How a potential on C5 polarizes the rest of resorcinol

Resorcinol, C₆H₆O₂, has the SMILES Oc1cccc(O)c1, whose order numbers its heavy atoms. It is held planar, with these (y, z) in Å: O1 (1.11, 2.46), C2 (0.46, 1.26), C3 (−0.94, 1.28), C4 (−1.63, 0.08), C5 (−0.96, −1.15), C6 (0.44, −1.16), O7 (1.17, −2.31), C8 (1.15, 0.05), H on O1 (2.07, 2.31), H on O7 (0.57, −3.07). The other hydrogens lie on the outer bisectors, with C–H = 1.09 Å. Ĥ is the Coulomb Hamiltonian of 10 π electrons (48 more are frozen) in 8 orbitals: π₁² π₂² π₃² π₄² π₅² of Hartree–Fock (RHF) in cc-pVDZ, and the 3 virtual π combinations closest to the STO-3G space. Its rounded integrals define a finite-basis problem, not the continuum one. Energies are in Eh, with totals counted from E(RHF) = −380.453 Eh. The Fock levels are π₁ −0.600 (33% on O7), π₂ −0.575 (45% on O1), π₃ −0.463 (22% on C4), π₄ −0.332 (44% on C8), π₅ −0.308, π₆ 0.239 (36% on C4), π₇ 0.248 (33% on C6) and π₈ 0.466. Percentages are uncertified weights of orbitals on atoms and, below, of vectors in excitations i → a of the RHF determinant (only the largest are listed).

ψ is the lowest of 1176 ¹A′ states (in Cs), with energy E₀. Let O_b be the number of π electrons on atom b, in Löwdin-orthogonalized projections of the valence STO-3G functions. Adding −εO_a to Ĥ, where a is C5, changes ⟨O_b⟩ by εR_b to first order. Bound R_b, first when b is C6. Bounds are rounded outwards. Widths are taken from the printed bounds; other table entries, intermediate steps and diagnostics use unrounded values.

As an exception, the self-response's ratio to the uncoupled one comes from the printed numbers. Its range is rounded outwards.

R_b = 2⟨f|K⁻¹|g⟩, where K = Ĥ − E₀, and f and g are the parts of O_aψ and O_bψ orthogonal to ψ. An untimed diagonalization, then verified, supplies ψ and the gap in K ⪰ Δ for each symmetry in which f has a part:
symmetry | states | lowest state | Δ | f consists of | ‖f‖ | ‖g‖ | ⟨f, g⟩
¹A′ | 1175 | 45% π₅ → π₆ | 0.241 | 19% π₅ → π₇ and 17% π₅ → π₈ | 0.6059 | 0.6214 | −0.1669

For any x and y, with residuals r = f − Kx and s = g − Ky, J = ⟨f, y⟩ + ⟨x, s⟩ is off by ⟨r|K⁻¹|s⟩. As ‖2K⁻¹ − 1/Δ‖ ≤ 1/Δ, R_b lies in 2J + (⟨r, s⟩ ± ‖r‖‖s‖)/Δ (Barnsley–Robinson). With x = y = 0 this is (−0.1669 ± 0.6059×0.6214)/0.241 ≈ [−2.26, 0.87]. Taking x = f/ω, with f's mean excitation energy ω = 0.504, and y likewise, gives −0.6133 + (−0.01468 ± 0.1522×0.1566)/0.241 ≈ [−0.78, −0.57]. Later rows make J stationary in larger spaces: the span of O_cψ over all atoms c, or excitations of the determinant. Widths are relative to the uncertified R_b = −0.670.
x and y | dimension | ms | 2J | centre shift | ± | R_b | relative width | R_a
x = y = 0 | 0 | 14 | 0 | −0.692 | 1.562 | [−2.26, 0.87] | 467% | [0.00, 3.05]
x ∝ f, y ∝ g | 1 | 18 | −0.613 | −0.061 | 0.099 | [−0.78, −0.57] | 31% | [1.45, 1.65]
span of all O_cψ | 7 | 19 | −0.623 | −0.057 | 0.077 | [−0.76, −0.60] | 24% | [1.47, 1.65]
singles | 15 | 84 | −0.599 | −0.164 | 0.539 | [−1.31, −0.22] | 163% | [1.30, 2.42]
up to doubles | 135 | 100 | −0.615 | −0.154 | 0.372 | [−1.15, −0.39] | 113% | [1.39, 2.16]
up to triples | 465 | 38 | −0.6683 | −0.0063 | 0.0266 | [−0.702, −0.648] | 8.1% | [1.537, 1.590]
up to quadruples | 900 | 89 | −0.6693 | −0.0041 | 0.0084 | [−0.682, −0.665] | 2.5% | [1.542, 1.559]
up to quintuples | 1125 | 110 | −0.670202 | −0.000084 | 0.000155 | [−0.67045, −0.67013] | 0.048% | [1.54389, 1.54416]

The 7 vectors made from the correlated ψ give an interval 4.8 times narrower than the 135 excitations of the determinant.

For all atoms, beside the uncertified sum over uncoupled RHF orbitals:
b | bonds from C5 | ⟨f, g⟩ | uncoupled | x ∝ f, y ∝ g | span of all O_cψ | up to quintuples | first of all the trial spaces to fix the sign
C5 | 0 | 0.3671 | 1.444 | [1.45, 1.65] | [1.47, 1.65] | [1.54389, 1.54416] | x ∝ f, y ∝ g
C4 | 1 | −0.1663 | −0.546 | [−0.76, −0.58] | [−0.75, −0.59] | [−0.66099, −0.66088] | x ∝ f, y ∝ g
C6 | 1 | −0.1669 | −0.551 | [−0.78, −0.57] | [−0.76, −0.60] | [−0.67045, −0.67013] | x ∝ f, y ∝ g
C3 | 2 | 0.0059 | 0.006 | [0.00, 0.20] | [0.02, 0.20] | [0.10249, 0.10270] | span of all O_cψ
O7 | 2 | −0.0147 | −0.066 | [−0.131, −0.049] | [−0.124, −0.067] | [−0.09559, −0.09528] | x ∝ f, y ∝ g
C8 | 2 | 0.0080 | 0.017 | [0.00, 0.21] | [0.02, 0.20] | [0.10573, 0.10601] | span of all O_cψ
C2 | 3 | −0.0272 | −0.260 | [−0.36, −0.15] | [−0.36, −0.19] | [−0.26554, −0.26522] | x ∝ f, y ∝ g
O1 | 4 | −0.0060 | −0.044 | [−0.097, −0.015] | [−0.090, −0.032] | [−0.06060, −0.06029] | x ∝ f, y ∝ g

Alternation of the sign with the number of bonds provably fails at O7 and O1. By the best bounds on R_a, the self-response is 1.06 to 1.07 times the uncoupled one.